Which of these steps are valid? Checking proposed lower bounds for the ¹P° energy of Al¹¹⁺

In Al¹¹⁺, N = 2 electrons move around a fixed nucleus of charge Z = 13. In atomic units their nonrelativistic Hamiltonian is H = h₁ + h₂ + 1/r₁₂, with h = −½∇² − Z/r. We bound E, the lowest energy with total spin S = 0, orbital angular momentum L = 1 and odd parity, in the continuum and not just in a basis set. H conserves those and the z components of S and L, so we fix them all. States and levels of H always mean those of this sector. Working is shown rounded, but the final bounds have been verified in interval arithmetic from the exact integrals. Bounds on E are rounded outwards, and other bounds may be too. Some working uses unrounded values, so its last digits may not match, and a number printed as zero may only be small.

Shells and pairs
The levels of h are −Z²/2n², which is −84.5 for the K shell (1s) and −21.125 for the L shell (2s and 2p). Call everything orthogonal to them external, or X. There h ≥ −Z²/18 = −9.389. Two K electrons can only make ¹S. The lowest occupation of the shells is KL, with a one-electron energy of −(5/8)Z² = −105.625. Its only ¹P° term comes from the configuration 1s 2p. Call it Φ. Here are the hydrogenic pair states, with the mean number of pairs that Φ has in each.
pair | number | ⟨r₁₂⟩ | ⟨1/r₁₂⟩
1s2p ¹P° | 1 | 0.3929 | 3.378

The upper bound
Summed over the pairs, the repulsion is 3.378, so the hydrogenic state has the energy −102.247. With Z − q in place of Z in its orbitals, it has −(5/8)(Z² − q²) + 0.2599(Z − q). That is least at q = 0.208, and gives E ≤ −102.273. Hydrogenic orbitals with the separate charges 13 for 1s and 11.9 for 2p give E ≤ −102.393.

A valid lower bound to start from
Bazley's inequality says that 1/r₁₂ ≥ Π(Π r₁₂ Π)⁻¹Π for any projector Π on pair states. Take Π to project on the KL pair states. The resulting Hamiltonian conserves the occupation of the shells. A pair within Π keeps a repulsion of 1/⟨r₁₂⟩. All other pairs keep nothing.

Φ keeps a repulsion of 2.545, which gives an energy of −103.080. Each other occupation that occurs in the sector has a floor under its energy.
occupation | floor
KX | −93.889
L² | −42.250
Of the remaining occupations that symmetry doesn't rule out, LX has the lowest floor, −30.514.
So −103.081 ≤ E ≤ −102.393. Here, as exercises, are some proposals for other steps that a proof might take. We set them knowing the answers, and any of them may be wrong on purpose. An operator inequality has to hold in every state, so one test function can refute it, but only an argument can confirm it.

Proposal 1
Bound the repulsion from above by the kinetic energy, so as to control a term of the wrong sign. For singlet pairs such as 1s2p ¹P°, use 1/r₁₂ ≤ 0.078(−½∇₁² − ½∇₂²) + 3.5.
Check: In that state the two sides are 3.38 and 11.7. The pair's kinetic energy is that of its centre of mass, which can be as small as we like, plus −∇² in the relative position. A singlet's relative motion has even angular momentum, at least l = 0. So we need the lowest such level of the hydrogenic operator −0.078∇² − 1/r, which is −1/(4·0.078) = −3.21, to be at least −3.5. The step is valid.

Proposal 2
Suppose that an outer electron feels the screening potential 0.5/(r + 0.058). Make its levels exactly solvable, with 0.5/(r + 0.058) ≥ 0.3/r − 0.01/r².
Check: Multiplied by r²(r + 0.058), this says that 0.200r² − 0.00740r + 0.000580 ≥ 0. That needs 0.00740 to be at most 2√(0.200·0.000580) = 0.0215. So the step is valid. The last term lowers (l + ½)² by 0.02, to 2.23 for l = 1. So the 2p level is at least −(13 − 0.3)²/2(0.5 + √2.23)², or −20.3.

Proposal 3
Let each K electron screen the others like a point charge of 0.6. That is, for a pair with exactly one electron in the 1s orbital, take the mean of 1/r₁₂ to be at least 0.6 times the other electron's mean of 1/r.
Check: An L electron has ⟨1/r⟩ = Z/4. So the KL pair of Φ would need a repulsion of at least 1.95, and has 3.378. So it holds in Φ. But it is false as an inequality, since an electron close to the nucleus has any large 1/r, while the potential of the 1s cloud never exceeds 13.

Proposal 4
For ψ = 1s2p ¹P°, start from Bazley's inequality for a higher power, 1/r₁₂³ ≥ |ψ⟩⟨ψ|/⟨r₁₂³⟩, and take the cube root of both sides.
Check: The two sides don't commute, but powers between 0 and 1 preserve inequalities between positive operators all the same (Löwner and Heinz). So the step is valid. With ⟨r₁₂³⟩ = 0.106 it keeps 2.11, against 1/⟨r₁₂⟩ = 2.54.

Proposal 5
Use a mean field. Let σ be the spherically averaged density of Φ, and U its potential. Since Coulomb energies are positive, Σ 1/r_ij ≥ Σ U(r_i) − ½∫σU.
Check: The whole density has the classical energy J = 8.40. So in Φ the right side has the mean J, and the left side 3.38. So the step is false. The positive quantity includes each electron's energy with itself, which is infinite for a point. Onsager's repair spreads each electron over a sphere of radius a, averages U over it, and subtracts N/2a.

Proposal 6
Give both ψ = 1s2p ¹P° and the excited pair ψ′ = 1s3p ¹P° some repulsion, with 1/r₁₂ ≥ 2.23|ψ⟩⟨ψ| + 0.93|ψ′⟩⟨ψ′|.
Check: The mean distances are 0.3929 and 0.9679, whose inverses are 2.54 and 1.03, so each term would be valid alone. But the two states have the same symmetry, and r₁₂ has an element of size 0.136 between them. The sum is valid exactly if the 2 × 2 matrix of r₁₂ is at most diag(1/2.23, 1/0.93). The diagonal margins are 0.0555 and 0.107, and their geometric mean, 0.0772, has to be at least that element. So the step is false. The second coefficient would have to come down to 1/(0.9679 + 0.136²/0.0555) = 0.768.

Proposal 7
For the pair state ψ = 1s2p ¹P°, use 1/r₁₂ ≥ w|ψ⟩⟨ψ| with w = 1/√⟨r₁₂²⟩.
Check: Here w = 1/√0.1887 = 2.30. The sharpest test is the function f = r₁₂ψ, for which the left side is ⟨f|1/r₁₂|f⟩ = ⟨r₁₂⟩ = 0.393 and the right side is w⟨r₁₂⟩² = 0.355. So the step is valid, and follows from Bazley's inequality, which keeps 1/0.3929 = 2.54.